Spectral gap of a quantum graph with 14 vertices and 22 wires

The wires are AD, BC, BE, BI, CF, CM, DF, DI, FG, HI, IL, JK, JL, KL, KN of length 1; AB, AF, EG, EH, FH, GJ, GL of length 2. The Hamiltonian is −d²/dx², with ψ continuous and outgoing slopes that add up to zero at each vertex, so λ₁ = 0. Bound the gap λ₂. How far does it fall when a wire is cut at its midpoint?

Bounds are rounded outwards (lower ones down, upper ones up). Percentages and ratios come from the printed bounds.

Cutting CM or KN disconnects the graph, so rearrangement compares it only with an interval of the same length 29 (Nicaise): λ₂ ≥ π²/841 ≥ 0.0117.

From above, take ψ linear on each wire, with A = −5, B = −4, C = −5, D = −3, E = −3, F = −3, G = 2, H = −3, I = −1, J = 9, K = 11, L = 7, M = −5, N = 12.

wire | ℓ | ∫ψ′² | ∫ψ | ∫ψ²
AB | 2 | 1/2 | −9 | 122/3
AD | 1 | 4 | −4 | 49/3
AF | 2 | 2 | −8 | 98/3
BC | 1 | 1 | −9/2 | 61/3
BE | 1 | 1 | −7/2 | 37/3
BI | 1 | 9 | −5/2 | 7
CF | 1 | 4 | −4 | 49/3
CM | 1 | 0 | −5 | 25
DF | 1 | 0 | −3 | 9
DI | 1 | 4 | −2 | 13/3
EG | 2 | 25/2 | −1 | 14/3
EH | 2 | 0 | −6 | 18
FG | 1 | 25 | −1/2 | 7/3
FH | 2 | 0 | −6 | 18
GJ | 2 | 49/2 | 11 | 206/3
GL | 2 | 25/2 | 9 | 134/3
HI | 1 | 4 | −2 | 13/3
IL | 1 | 64 | 3 | 43/3
JK | 1 | 4 | 10 | 301/3
JL | 1 | 4 | 8 | 193/3
KL | 1 | 16 | 9 | 247/3
KN | 1 | 1 | 23/2 | 397/3
all | 29 | 193 | 1/2 | 2215/3

With its mean removed, λ₂ ≤ 193/(2215/3 − (1/2)²/29) = 67164/256937 ≤ 0.2615.

On all such functions, ∫ψ′² − 0.24∫ψ² has the diagonal (1.6, 3.1, 2.76, 2.76, 1.6, 3.44, 1.94, 1.6, 3.68, 2.18, 2.76, 3.1, 0.92, 0.92) and the off-diagonals −1.04 for ℓ = 1 and −0.58 for ℓ = 2. Of its pivots 1.60, 2.89, 2.39, 2.03, 1.15, 1.45, 0.617, −0.509, 30.5, 2.08, 2.24, 1.89, 0.551, 0.084, one is negative, so these functions' gap exceeds 0.24. The rest of a general ψ vanishes at the vertices, adds its energy without a cross term, and costs at least π²/4. By Cauchy–Schwarz, 1/λ₂ ≤ 1/0.24 + 4/π², so λ₂ ≥ 0.2187. Dividing the wires into equal elements, the same two arguments give:

length | nodes | lower | upper | width/upper | time
1 | 21 | 0.2471 | 0.2536 | 2.6% | 1 ms
1/2 | 50 | 0.2480 | 0.2497 | 0.68% | 3 ms
1/4 | 108 | 0.24825 | 0.24865 | 0.16% | 9 ms
1/8 | 224 | 0.248303 | 0.248402 | 0.040% | 40 ms

On a wire of length ℓ, a solution of energy k² is fixed by its end values, which allows an exact count. The number of levels below k² is Σ⌊kℓ/π⌋ plus the number of negative Gaussian pivots of the vertex matrix with diagonal Σ cot kℓ and off-diagonals −1/sin kℓ.

Here every kℓ is below π, so only the pivots count.

k | pivots, A to N | count
0.49831 | 3.13, 5.71, 4.75, 3.99, 2.21, 2.56, 0.662, −6.06, 25.4, 4.07, 4.44, 3.33, 1.05, 9.3×10⁻⁵ | 1
0.49832 | 3.13, 5.71, 4.75, 3.99, 2.21, 2.56, 0.661, −6.06, 25.4, 4.07, 4.44, 3.33, 1.05, −1.6×10⁻⁵ | 2

The count alone gives 0.2483128 ≤ λ₂ ≤ 0.2483229, and its lower bound is 21 times the first one.

A cut only removes a constraint, so it cannot raise λ₂. The same count is repeated for each wire that lies on a loop.

cut | trial ψ at its vertices | new λ₂ ≥ | new λ₂ ≤ | change of midpoint
IL | −1, 7 | 0.11312 | 0.11313 | −54%
GJ | 2, 9 | 0.18827 | 0.18828 | −24%
EG | −3, 2 | 0.20486 | 0.20487 | −17%
FG | −3, 2 | 0.15649 | 0.15650 | −37%
GL | 2, 7 | 0.22090 | 0.22091 | −11%
KL | 11, 7 | 0.19461 | 0.19462 | −22%
BI | −4, −1 | 0.22092 | 0.22093 | −11%
AD | −5, −3 | 0.23744 | 0.23745 | −4.4%
AF | −5, −3 | 0.24310 | 0.24311 | −2.1%
CF | −5, −3 | 0.22967 | 0.22968 | −7.5%
DI | −3, −1 | 0.22376 | 0.22377 | −9.9%
HI | −3, −1 | 0.22795 | 0.22796 | −8.2%
JK | 9, 11 | 0.23646 | 0.23647 | −4.8%
JL | 9, 7 | 0.23160 | 0.23161 | −6.7%
AB | −5, −4 | 0.24546 | 0.24547 | −1.1%
BC | −4, −5 | 0.24224 | 0.24225 | −2.4%
BE | −4, −3 | 0.23829 | 0.23830 | −4.0%
DF | −3, −3 | 0.24798 | 0.24799 | −0.13%
EH | −3, −3 | 0.24827 | 0.24828 | −0.02%
FH | −3, −3 | 0.24819 | 0.24820 | −0.05%

Among these, the largest fall is 54%, for IL.